An SU(N) antiferromagnet on a graph of seven sites and eight bonds

Each site has one of N colours A, B, …, and Pᵢⱼ swaps two sites. Enclose the lowest eigenvalue E₀ of
  (a) H = P₁₂ + P₁₃ + P₂₄ + P₂₅ + P₃₄ + P₃₅ + 2P₅₆ + 2P₅₇, with N = 3
  (b) H = 3P₁₂ + 3P₁₃ + 3P₂₄ + P₂₅ + 3P₃₄ + P₃₅ + 4P₅₆ + 4P₅₇, with N = 3
  (c) H = 2P₁₂ + 2P₁₃ + 2P₂₄ + 3P₂₅ + 2P₃₄ + 3P₃₅ + P₅₆ + P₅₇, with N = 4
  (d) H = P₁₂ + P₁₃ + P₂₄ + P₂₅ + P₃₄ + P₃₅ + P₅₆ + P₅₇, with N = 3

Bounds are rounded outwards (lower ones down, upper ones up). Percentages come from the rounded numbers as printed.

(a) Each swap is ±1, so E₀ ≥ −10. A group of sites is classified by Young diagrams of at most N rows, written by their row lengths. The sum of the swaps of a new site with the group equals the content of the new box, its column minus its row (Jucys and Murphy). Too few colours forbid the lowest contents. The swaps of two new sites with a group add up to their two contents minus their own swap, which must be 1 if their boxes share a row and −1 if they share a column. Split H into the left sides of
  P₁₂ + P₁₃ + P₂₄ + P₃₄ ≥ −2: adding 1 and 4 to {2, 3} gives at least 1 − 2 − 1 from (1, 1), −1 + 0 − 1 from (2)
  P₂₅ + P₅₆ + P₅₇ ≥ −2: site 5's box has content at least 1 − N = −2
  P₃₅ + P₅₆ + P₅₇ ≥ −2: site 5's box has content at least −2
The shared terms add up: 1 + 1 = 2 for P₅₆, P₅₇. So E₀ ≥ −6.

For an upper bound, take the antisymmetric states of colours AC on sites 1 and 2; BC on sites 3 and 4; ABC on sites 5, 6 and 7. A swap is −1 within a group, and between groups its mean is the chance that the two colours agree. So ⟨H⟩ = −1 + 1/4 + 1/4 + 1/3 − 1 + 1/3 + 2·(−1) + 2·(−1) = −29/6 ≤ −4.8333.

Hence −6 ≤ E₀ ≤ −4.8333, a gap of 14% of the trial energy's depth below the spectrum's mean (at 10/3). Numerically (uncertified) E₀ ≈ −5.6525, so the upper bound has 70% of the slack.

(b) Each swap is ±1, so E₀ ≥ −22. Split H into the left sides of
  3(P₁₂ + P₁₃ + P₂₄ + P₃₄) ≥ −6: adding 1 and 4 to {2, 3} gives at least 1 − 2 − 1 from (1, 1), −1 + 0 − 1 from (2)
  P₂₅ + P₅₆ + P₅₇ ≥ −2: site 5's box has content at least −2
  P₃₅ + P₅₆ + P₅₇ ≥ −2: site 5's box has content at least −2
  2P₅₆ + 2P₅₇ ≥ −4
Here 2 + 1 + 1 = 4 for P₅₆, P₅₇. So E₀ ≥ −14.

For an upper bound, take the antisymmetric states of colours AB on sites 1 and 2; AC on sites 3 and 4; ABC on sites 5, 6 and 7. So ⟨H⟩ = 3·(−1) + 3·(1/4) + 3·(1/4) + 1/3 + 3·(−1) + 1/3 + 4·(−1) + 4·(−1) = −71/6 ≤ −11.8333.

Hence −14 ≤ E₀ ≤ −11.8333, a gap of 11% of the trial energy's depth below the spectrum's mean (at 22/3). Numerically E₀ ≈ −13.4872, so the upper bound has 76% of the slack.

(c) Each swap is ±1, so E₀ ≥ −16. Split H into the left sides of
  2(P₁₂ + P₂₄ + P₂₅ + P₁₃ + P₃₄ + P₃₅) ≥ −8: adding 2 and 3 to {1, 4, 5} gives at least 1 − 3 − 1 from (1, 1, 1), −2 − 3 + 1 from (2, 1), −1 + 0 − 1 from (3)
  P₂₅ + P₃₅ + P₅₆ + P₅₇ ≥ −3: site 5's box has content at least −3
Here 2 + 1 = 3 for P₂₅, P₃₅. So E₀ ≥ −11.

For an upper bound, take the antisymmetric states of colours ABCD on sites 1, 2, 3 and 4; ABC on sites 5, 6 and 7. So ⟨H⟩ = 2·(−1) + 2·(−1) + 2·(−1) + 3·(1/4) + 2·(−1) + 3·(1/4) − 1 − 1 = −17/2 = −8.5.

Hence −11 ≤ E₀ ≤ −8.5, a gap of 20% of the trial energy's depth below the spectrum's mean (at 4).

(d) Each swap is ±1, so E₀ ≥ −8. Split H into the left sides of
  P₁₂ + P₁₃ + P₂₄ + P₃₄ ≥ −2: adding 1 and 4 to {2, 3} gives at least 1 − 2 − 1 from (1, 1), −1 + 0 − 1 from (2)
  P₂₅ + P₃₅ + P₅₆ + P₅₇ ≥ −2: site 5's box has content at least −2
So E₀ ≥ −4.

For an upper bound, take the antisymmetric states of colours AB on sites 1 and 3; BC on sites 2 and 4; ABC on sites 5, 6 and 7. So ⟨H⟩ = 1/4 − 1 − 1 + 1/3 + 1/4 + 1/3 − 1 − 1 = −17/6 ≤ −2.8333.

Hence −4 ≤ E₀ ≤ −2.8333, a gap of 21% of the trial energy's depth below the spectrum's mean (at 8/3). Numerically E₀ ≈ −4.0000, so the upper bound has all of the slack.